One- and two-photon Jaynes–Cummings model with a Kerr term: lowest level of a sector

A doublet (σz = ±1, σ₊ = σ₋† = |↑⟩⟨↓|) couples to an untruncated oscillator a. In units of a's quantum,
H = a†a + 0.1σz + 0.1a†²a² + 0.3(a²σ₊ + a†²σ₋) + 0.8(aσ₊ + a†σ₋).
Enclose the lowest energy E among the states that H connects to |1,↓⟩ (one quantum).

Bounds are rounded outwards (lower ones down, upper ones up). Gaps, misses and percentage errors come from the printed numbers.

a²σ₊ annihilates |1,↓⟩, and aσ₊ and a†²σ₋ alternately generate |1,↓⟩, |0,↑⟩, |2,↓⟩, |1,↑⟩, |3,↓⟩, …. In this chain d(n) = ⟨n|H|n⟩ and β(n) = ⟨n−1|H|n⟩², counting sites from 0.
|j+1,↓⟩: d(2j) = (j+1) − 0.1 + 0.1j(j+1) = 0.1j² + 1.1j + 0.9, β(2j) = 0.09j(j+1).
|j,↑⟩: d(2j+1) = 0.1j² + 0.9j + 0.1, β(2j+1) = 0.64(j+1).
Thus d = 0.9, 0.1, 2.1, 1.1, 3.5, 2.3, 5.1, 3.7, … and β = 0, 0.64, 0.18, 1.28, 0.54, 1.92, 1.08, 2.56, ….

For any weight q > 0, a link can lower the energy by at most qψ(n)² + (β/q)ψ(n−1)², by a completed square. So H ≥ diag R, with R(n) = d(n) − q(n) − β(n+1)/q(n+1) and q(0) = 0. The weights q(2j) = 0.625(j+1) and q(2j+1) = 0.5(j+1) give, for n ≥ 1,
R(2j) = 0.1j² + 1.1j + 0.9 − 0.625(j+1) − 1.28 = 0.1j² + 0.475j − 1.005,
R(2j+1) = 0.1j² + 0.9j + 0.1 − 0.5(j+1) − 0.144(j+1) = 0.1j² + 0.256j − 0.544.
So R = −0.38, −0.544, −0.43, −0.188, 0.345, … and E ≥ R(1) = −0.544.

Now keep sites 0 to 5 exact. For the tail, q(2j) = 0.625(j+1) and q(2j+1) = 0.625(j+1) give, for n ≥ 1,
R(2j) = 0.1j² + 1.1j + 0.9 − 0.625(j+1) − 1.024 = 0.1j² + 0.475j − 0.749,
R(2j+1) = 0.1j² + 0.9j + 0.1 − 0.625(j+1) − 0.144(j+1) = 0.1j² + 0.131j − 0.669.
Beyond site 5, R(n) ≥ R(7) = 0.624 ≥ x = −0.475, so there the pivots of H − x, eliminated inwards by p(n) = d(n) − x − β(n+1)/p(n+1), are at least q(n). From q(6) = 2.5, rounding down:
p(5): 2.775 − 1.08/2.5 → 2.343
p(4): 3.975 − 1.92/2.343 → 3.155
p(3): 1.575 − 0.54/3.155 → 1.403
p(2): 2.575 − 1.28/1.403 → 1.662
p(1): 0.575 − 0.18/1.662 → 0.466
p(0): 1.375 − 0.64/0.466 → 0.001
All are positive, so E ≥ −0.475. The state ψ = (12, −20, 5, −4, 1) has Σψ² = 586 and Σdψ² = 129.6 + 40 + 52.5 + 17.6 + 3.5 = 243.2, and the links subtract 2(240√0.64 + 100√0.18 + 20√1.28 + 4√0.54) ≥ 519.98, so ⟨H⟩ ≤ (243.2 − 519.98)/586 ≤ −0.472.

The coupling lowers the level by S = d(1) − E ≈ 0.574. Each row is a separate certificate, whose pivots keep more digits than the worked ones.
last site kept | lower (pivots) | upper (chain cut there) | gap/S | time
1 | −0.51 | −0.39 | 0.21 | 2 ms
2 | −0.480 | −0.446 | 0.059 | 2 ms
4 | −0.4745 | −0.4730 | 0.0026 | 6 ms
5 | −0.47409 | −0.47389 | 3.5e-4 | 4 ms
7 | −0.4739830 | −0.4739809 | 3.7e-6 | 3 ms
9 | −0.473981797 | −0.473981786 | 1.9e-8 | 3 ms

The bound −0.544 misses by 12% of S, of which 79% is ⟨R⟩ − R(1) and 21% the dropped squares. Uncertified, ⟨a†a⟩ ≈ 0.358 and ⟨σz⟩ ≈ 0.439.

Second-order perturbation theory about site 1 gives 0.1 − 0.64/0.8 − 0.18/2 ≈ −0.790, which is too low by 55% of S.

With the couplings scaled by λ, new round weights, and the miss and S taken from each row's upper bound:
λ | bound from the least R | E | its miss/S
0.25 | 0.04100 | [0.04739, 0.04740] | 12%
0.5 | −0.1000 | [−0.0859, −0.0858] | 7.6%
1.5 | −1.0700 | [−0.9730, −0.9729] | 9.1%
2 | −2.100 | [−1.633, −1.632] | 27%
3 | −4.91 | [−3.67, −3.66] | 33%